Quenched free energy of a disordered frustrated Ising chain

Ising spins ± sit on an infinite chain. A step adds a spin, with weight x if it equals the last one, times y if it differs from the one before that. Steps are independently of type A with (x, y) = (4, 3) or B with (x, y) = (3, 6), equally likely. Bound γ = lim ⟨ln Z⟩/N = −βf per step.

Bounds are rounded outwards (lower ones down, upper ones up), as are the least and greatest ratios below. Gaps come from the printed numbers.

The state is the last two spins, equal or not. From the old state (row) to the new (column), the transfer matrices are A = [4 3; 12 1] and B = [3 6; 18 1].

By Jensen, averaging Z itself bounds γ from above: (1/2)A + (1/2)B = [7 9; 30 2]/2 has the characteristic polynomial 2λ² − 9λ − 128 and top eigenvalue (9 + √1105)/4 ≈ 10.5604, so γ ≤ 2.3572. Multiplying each type's matrix by some c > 0 only adds ⟨ln c⟩ to γ, but can improve this annealed bound (Morita). Annealing shifts the types' frequencies to 0.411 and 0.589, and c = (7, 5) counters that. It gives [43 51; 174 12]/2, with eigenvalue (55 + √36457)/4 ≈ 61.4843, and subtracting (1/2) ln 7 + (1/2) ln 5 leaves γ ≤ 2.3412. Such weights on runs of 2, 3 and 4 steps give 2.3410418, 2.3410418 and 2.3410418. From below, ln Z is convex in the entries' logarithms, so each entry may be replaced by its geometric mean: [3.4641 4.2426; 14.697 1] has eigenvalue 10.2240, and γ ≥ 2.3247.

End the product of matrices with the column e = (2, 3), which doesn't change γ. A step M after the k steps W multiplies Z by a weighted mean of the ratios of WMe's components to We's, whatever came earlier. So the mean logarithms of the least and greatest ratio bound γ.
k = 0: Ae = (17, 27): 17/2 to 9; Be = (24, 39): 12 to 13. So (1/2) ln(17/2) + (1/2) ln 12 ≤ γ ≤ (1/2) ln 9 + (1/2) ln 13, or 2.312 ≤ γ ≤ 2.382.
k = 1: AAe = (149, 231): 77/9 to 149/17; ABe = (213, 327): 109/9 to 213/17; BAe = (213, 333): 111/13 to 71/8; BBe = (306, 471): 157/13 to 51/4. So (1/4) ln(77/9) + (1/4) ln(109/9) + (1/4) ln(111/13) + (1/4) ln(157/13) ≤ γ ≤ (1/4) ln(149/17) + (1/4) ln(213/17) + (1/4) ln(71/8) + (1/4) ln(51/4), or 2.319 ≤ γ ≤ 2.357.
k = 2: AAAe = (1289, 2019): 8.651 to 673/77; AABe = (1833, 2883): 12.302 to 961/77; ABAe = (1851, 2889): 617/71 to 963/109; ABBe = (2637, 4143): 879/71 to 12.670; BAAe = (1833, 2913): 611/71 to 971/111; BABe = (2601, 4161): 867/71 to 12.496; BBAe = (2637, 4167): 293/34 to 8.848; BBBe = (3744, 5979): 208/17 to 12.695. The unrounded ratios give 2.332 ≤ γ ≤ 2.354.
k = 3: AAAAe = (11213, 17487): 8.661 to 8.699; AAABe = (15981, 24879): 12.322 to 12.398; AABAe = (16071, 25101): 8.706 to 8.768; AABBe = (22977, 35787): 12.413 to 12.536; ABAAe = (16071, 24909): 8.622 to 8.683; ABABe = (22887, 35373): 12.244 to 12.365; ABBAe = (23049, 35811): 8.643 to 8.741; ABBBe = (32913, 50907): 12.287 to 12.482; BAAAe = (15981, 25221): 8.658 to 8.719; BAABe = (22797, 35877): 12.316 to 12.437; BABAe = (22887, 36207): 8.701 to 8.800; BABBe = (32769, 51609): 12.403 to 12.599; BBAAe = (22977, 35907): 8.616 to 8.714; BBABe = (32769, 50979): 12.233 to 12.427; BBBAe = (32913, 51633): 8.635 to 8.791; BBBBe = (47106, 73371): 12.271 to 12.582. The unrounded ratios give 2.334 ≤ γ ≤ 2.346.

Gaps are relative to the plain annealed bound's excess over the last row's midpoint, 0.0162.
k | sequences | γ ≥ | γ ≤ | gap | time
3 | 16 | 2.334 | 2.346 | 74% | <0.01 s
4 | 32 | 2.3383 | 2.3448 | 40% | <0.01 s
5 | 64 | 2.3390 | 2.3426 | 22% | <0.01 s
6 | 128 | 2.3402 | 2.3422 | 12% | <0.01 s
7 | 256 | 2.3404 | 2.3415 | 6.8% | <0.01 s
8 | 512 | 2.34079 | 2.34139 | 3.7% | <0.01 s
10 | 2,048 | 2.34096 | 2.34115 | 1.2% | 0.01 s
12 | 8,192 | 2.341019 | 2.341074 | 0.34% | 0.05 s
14 | 32,768 | 2.341034 | 2.341052 | 0.11% | 0.2 s
16 | 131,072 | 2.3410396 | 2.3410447 | 0.031% | 0.7 s
18 | 524,288 | 2.3410411 | 2.3410427 | 0.0099% | 3 s

The periodic chain AB = [66 27; 54 73] grows at 2.3403 per step, below γ. Long pure stretches, with eigenvalues (5 + 3√17)/2 and 2 + √109, give 2.3412, above γ.